Two-sided bounds on the detachment energies of HNP⁻

HNP⁻ lies in the yz plane, with z pointing from N to P and H on the +y side. It has N–H = 1.04 Å, N–P = 1.66 Å and ∠HNP = 108°. Ĥ is the Coulomb Hamiltonian of 8 electrons (16 more are frozen) in 8 orbitals: 8a′² 9a′² 2a″² 10a′² of Hartree–Fock (RHF) in aug-cc-pVDZ, and the span of their 4 most occupied MP2 natural virtuals. Its rounded integrals define a finite-basis problem, not the continuum one. Energies are in eV, with totals counted from E(RHF) = −395.712 Eh. The Fock levels are 8a′ −8.75 (55% on N), 9a′ −5.99 (55% on N), 2a″ −4.87 (68% on N), 10a′ −0.92 (88% on P), 3a″ 10.24 (60% on P), 11a′ 15.52, 12a′ 17.24 (61% on P) and 13a′ 23.63. Percentages are uncertified weights of orbitals on atoms and, below, of vectors in excitations i → a of the RHF determinant (only the largest are listed).

ψ is the lowest of 924 ¹A′ states (in Cs). Bound the vertical detachment energies I₁ ≤ I₂ ≤ …, counted within each symmetry, to ²A′ and ²A″ states of HNP in the same orbitals, with trial spaces of up to n + 1 holes and n particles (1h, 2h1p, …) and sharp floors under higher levels. Bounds are rounded outwards. Widths are taken from the printed bounds; other table entries, intermediate steps and diagnostics use unrounded values.

As exceptions, the intervals for I + ε and comparisons between bounds come from the printed numbers. In the tables, the Ritz value θ₁ is an upper bound, and so is rounded up.

A converged Temple bound fixes ψ's energy at −2.2550. Counted from there, Ritz values θ_j are upper bounds on I_j. Let W be the Gram matrix of their residuals, with W₁₁ = σ₁². Let β_m be level m + 1, rounded down after an untimed diagonalization and proved by a Cholesky factorization, so that I_(m+1) ≥ β_m. If θ_m < β_m, the eigenvalues of the m×m matrix θ_j δ_jk − W_jk/√((β_m − θ_j)(β_m − θ_k)) are lower bounds on I₁ to I_m (Lehmann; Temple for m = 1).

²A′ has 1204 states, beginning with 90% 10a′ hole, 68% 9a′ hole, 86% 2a″ 10a′ → 3a″ and 69% 8a′ hole, and β₁ = 4.58, β₂ = 5.80 and β₃ = 7.51. The bare 10a′ hole has θ = 0.923 + 2.255, and 18% of its variance is from 2h1p terms; its largest part is 14% 2a″² 10a′ → 3a″². At 4h3p, θ₁ = 0.520, θ₂ = 4.626, W₁₁ = 5.634, W₂₂ = 2.276 and |W₁₂| = 1.453. Temple gives I₁ ≥ 0.520 − 5.634/(4.58 − 0.520) ≈ −0.87. For m = 2 the diagonal is 0.520 − 5.634/5.280 = −0.55 and 4.626 − 2.276/1.174 = 2.69, and the coupling 1.453/√(5.280×1.174) = 0.584, so I₁ ≥ −0.65 and I₂ ≥ 2.78.
space | size | ms | θ₁ | σ₁ | I₁ ≥ (m = 1) | I₁ ≥ (m = 2) | I₁ ≥ (m = 3) | I₂ without β₁
1h | 3 | 6 | 3.18 | 9.54 | −61.75 | – | – | ≤ 8.25
2h1p | 39 | 6 | 2.28 | 8.15 | −26.52 | −7589 | −50.53 | [−14.83, 5.80]
3h2p | 215 | 9 | 0.63 | 3.26 | −2.07 | −10.84 | −17.60 | [−1.04, 4.90]
4h3p | 602 | 42 | 0.52 | 2.37 | −0.87 | −0.65 | −0.32 | [3.84, 4.63]
5h4p | 989 | 140 | 0.436 | 0.590 | 0.351 | 0.370 | 0.386 | [4.46, 4.60]
6h5p | 1165 | 230 | 0.433 | 0.286 | 0.412 | 0.417 | 0.420 | [4.5803, 4.5877]
At 5h4p, m = 3 is 1.7 times as tight as Temple.

²A″ has 1148 states, beginning with 78% 10a′² → 3a″, 83% 2a″ hole, 80% 9a′ 10a′ → 3a″ and 62% 9a′ 10a′ → 3a″, and β₁ = 4.39, β₂ = 7.10 and β₃ = 7.81. The bare 2a″ hole has θ = 4.867 + 2.255, and 37% of its variance is from 2h1p terms; its largest part is 9.4% 2a″² → 3a″. At 5h4p, Temple gives I₁ ≥ 3.787 − 0.6431²/(4.39 − 3.787) ≈ 3.10.
space | size | ms | θ₁ | σ₁ | I₁ ≥ (m = 1) | I₁ ≥ (m = 2) | I₁ ≥ (m = 3) | I₂ without β₁
1h | 1 | 2 | 7.13 | 9.29 | – | – | – | –
2h1p | 29 | 5 | 5.44 | 6.43 | – | −32.80 | – | [−18.71, 5.67]
3h2p | 197 | 7 | 4.37 | 4.42 | −771 | −4.86 | −210 | [0.70, 4.64]
4h3p | 574 | 32 | 3.88 | 2.26 | −5.98 | 2.29 | 2.57 | [3.87, 4.42]
5h4p | 951 | 120 | 3.79 | 0.643 | 3.10 | 3.66 | 3.68 | [4.334, 4.394]
6h5p | 1119 | 200 | 3.782 | 0.263 | 3.667 | 3.760 | 3.764 | [4.3868, 4.3910]
At 4h3p, m = 3 is 7.5 times as tight as Temple.

The best bounds, including those from β, compare with Koopmans' theorem (ε is the Fock level, as rounded) as follows, for the distinct tabulated levels enclosed to within 2 eV:
state | largest part | I | width/I | Koopmans' −ε | I + ε
1 ²A′ | 90% 10a′ hole | [0.420, 0.433] | 3.0% | 0.92 | [−0.500, −0.487]
1 ²A″ | 78% 10a′² → 3a″ | [3.764, 3.782] | 0.48% | – | –
2 ²A″ | 83% 2a″ hole | [4.39, 4.3910] | 0.023% | 4.87 | [−0.4800, −0.4790]
2 ²A′ | 68% 9a′ hole | [4.5803, 4.5877] | 0.16% | 5.99 | [−1.4097, −1.4023]